Do 4pσ and 4fσ cross in NH⁷⁺?

An electron in ℝ³ has H = −½Δ − 7/r_A − 1/r_B in atomic units, with A and B fixed R apart. In ξ = (r_A+r_B)/R and η = (r_B−r_A)/R, the level 4pσ has axial angular momentum m = 0, 2 nodes in ξ and one node in η, and 4fσ has m = 0, no node in ξ and 3 nodes in η (the names are those of the united atom). Are their energies E(R) ever equal?

Bounds are rounded outwards (lower ones down, upper ones up). The column "apart by at least" and the percentage come from the printed bounds.

4pσ starts from charge 8's 4p as −2 − (14/15)R². 3sσ and 4pσ never cross, so at large R they end at −49/18 (n = 3 on A) and −49/32 (n = 4 on A), 4pσ with parabolic numbers n₁ = 2, n₂ = 1. There it is about −49/32 − 1/R + 6/(7R²).
4fσ starts from charge 8's 4f as −2 − (2/45)R². 1sσ, 2pσ, 3dσ and 4fσ never cross, so at large R they end at −49/2 (n = 1 on A), −49/8 (n = 2 on A), −49/18 (n = 3 on A) and −49/32 (n = 4 on A), 4fσ with parabolic numbers n₁ = 0, n₂ = 3. There it is about −49/32 − 1/R − 18/(7R²).
These series put 4pσ lower at small R and 4fσ lower at large R.

With E = −2p²/R², 2r_Ar_B(H−E) is the sum of X = −∂(ξ²−1)∂ + p²(ξ²−1) − 8Rξ on ξ > 1 and Y = −∂(1−η²)∂ + p²(1−η²) − 6Rη on |η| < 1. 4pσ pairs X's third eigenvalue α with Y's second β, and 4fσ the lowest with the fourth. As α + β grows with p and vanishes at the level, a level is above a trial energy exactly when its α + β > 0 there. On Laguerre and Legendre series, X and Y are diagonal plus a sum of squares. Dropping the squares beyond a cut gives exact floors under α and β, and zeroing the coefficients beyond it gives ceilings.
At R = 0.5 and p = 0.503, 4pσ has α ≤ −2.67 and β ≤ 2.63, so α + β ≤ −0.04; 4fσ has α ≥ −12.14 and β ≥ 12.22, so α + β ≥ 0.08. So 4pσ < −2(0.503/0.5)² < 4fσ.
At R = 0.8 and p = 0.8, 4pσ has α ≥ −3.00 and β ≥ 3.06, so α + β ≥ 0.06; 4fσ has α ≤ −12.77 and β ≤ 12.57, so α + β ≤ −0.2. So 4fσ < −2(0.8/0.8)² < 4pσ.
Hence they cross between 0.5 and 0.8. At 0.8, cuts at N Laguerre and L Legendre terms give:
N | L | 4fσ | 4pσ | apart by at least | time
4 | 5 | [−2.10, −2.02] | [−2.10, −1.98] | overlap | 5 ms
5 | 7 | [−2.0317, −2.0315] | [−1.9858, −1.9857] | 0.0457 | 5 ms

Bisecting [0.5, 0.8], with cuts that enclose each level to 1/30 of their difference before rounding:
R | 4pσ | 4fσ | lower | N, L (each the larger of the two levels')
0.6 | [−2.0240, −2.0239] | [−2.0170, −2.0169] | 4pσ | 6, 7
0.7 | [−2.006, −2.005] | [−2.024, −2.023] | 4fσ | 5, 7
0.65 | [−2.0148, −2.0147] | [−2.0201, −2.0200] | 4fσ | 5, 7
0.62 | [−2.0204, −2.0203] | [−2.0182, −2.0181] | 4pσ | 6, 7
0.64 | [−2.0167, −2.0166] | [−2.0195, −2.0193] | 4fσ | 6, 7
0.63 | [−2.01852, −2.01851] | [−2.01876, −2.01875] | 4fσ | 6, 8
0.625 | [−2.01945, −2.01943] | [−2.01846, −2.01843] | 4pσ | 6, 7
0.628 | [−2.01889, −2.01888] | [−2.01863, −2.01862] | 4pσ | 6, 8
A crossing lies in [0.628, 0.63], a range of 0.32%. The product RE falls as R grows, by the virial theorem, so the energy there is between 0.63×(−2.0186)/0.628 ≥ −2.026 and 0.628×(−2.0188)/0.63 ≤ −2.012, using long cuts for 4pσ's floor at 0.63 and its ceiling at 0.628.

There, uncertified, 4pσ has kinetic energy 1.90, ⟨ξ⟩ = 3.29 and ⟨η⟩ = −0.12 in its eigenfunctions of X and Y, and 4fσ has 2.06, 5.48 and −0.08, so the slopes differ by 0.16/0.628 ≈ 0.25. Both have m = 0, yet the non-crossing rule fails, because α is a further conserved quantity: about −2.83 for 4pσ and −12.4 for 4fσ.

Since RE falls, on a stretch [x, y] the difference 4pσ − 4fσ is at least (y × 4pσ's floor at y − x × 4fσ's ceiling at x)/y:
on [1.38, 1.5], (1.38×2.11 − 1.5×1.88)/1.5 ≥ 0.0612;
on [1.28, 1.38], (1.28×2.09 − 1.38×1.9)/1.38 ≥ 0.0385;
on [1.198, 1.28], (1.198×2.08 − 1.28×1.91)/1.28 ≥ 0.0367;
on [1.13, 1.198], (1.13×2.07 − 1.198×1.92)/1.198 ≥ 0.0325;
on [1.073, 1.13], (1.073×2.06 − 1.13×1.93)/1.13 ≥ 0.0260;
on [1.025, 1.073], (1.025×2.05 − 1.073×1.94)/1.073 ≥ 0.0182;
on [0.984, 1.025], (0.984×2.05 − 1.025×1.95)/1.025 ≥ 0.0180;
on [0.8, 0.813], (0.8×2.031 − 0.813×1.984)/0.813 ≥ 0.0145.
With 7 more such stretches, not shown, that excludes a crossing from 0.8 to 1.5.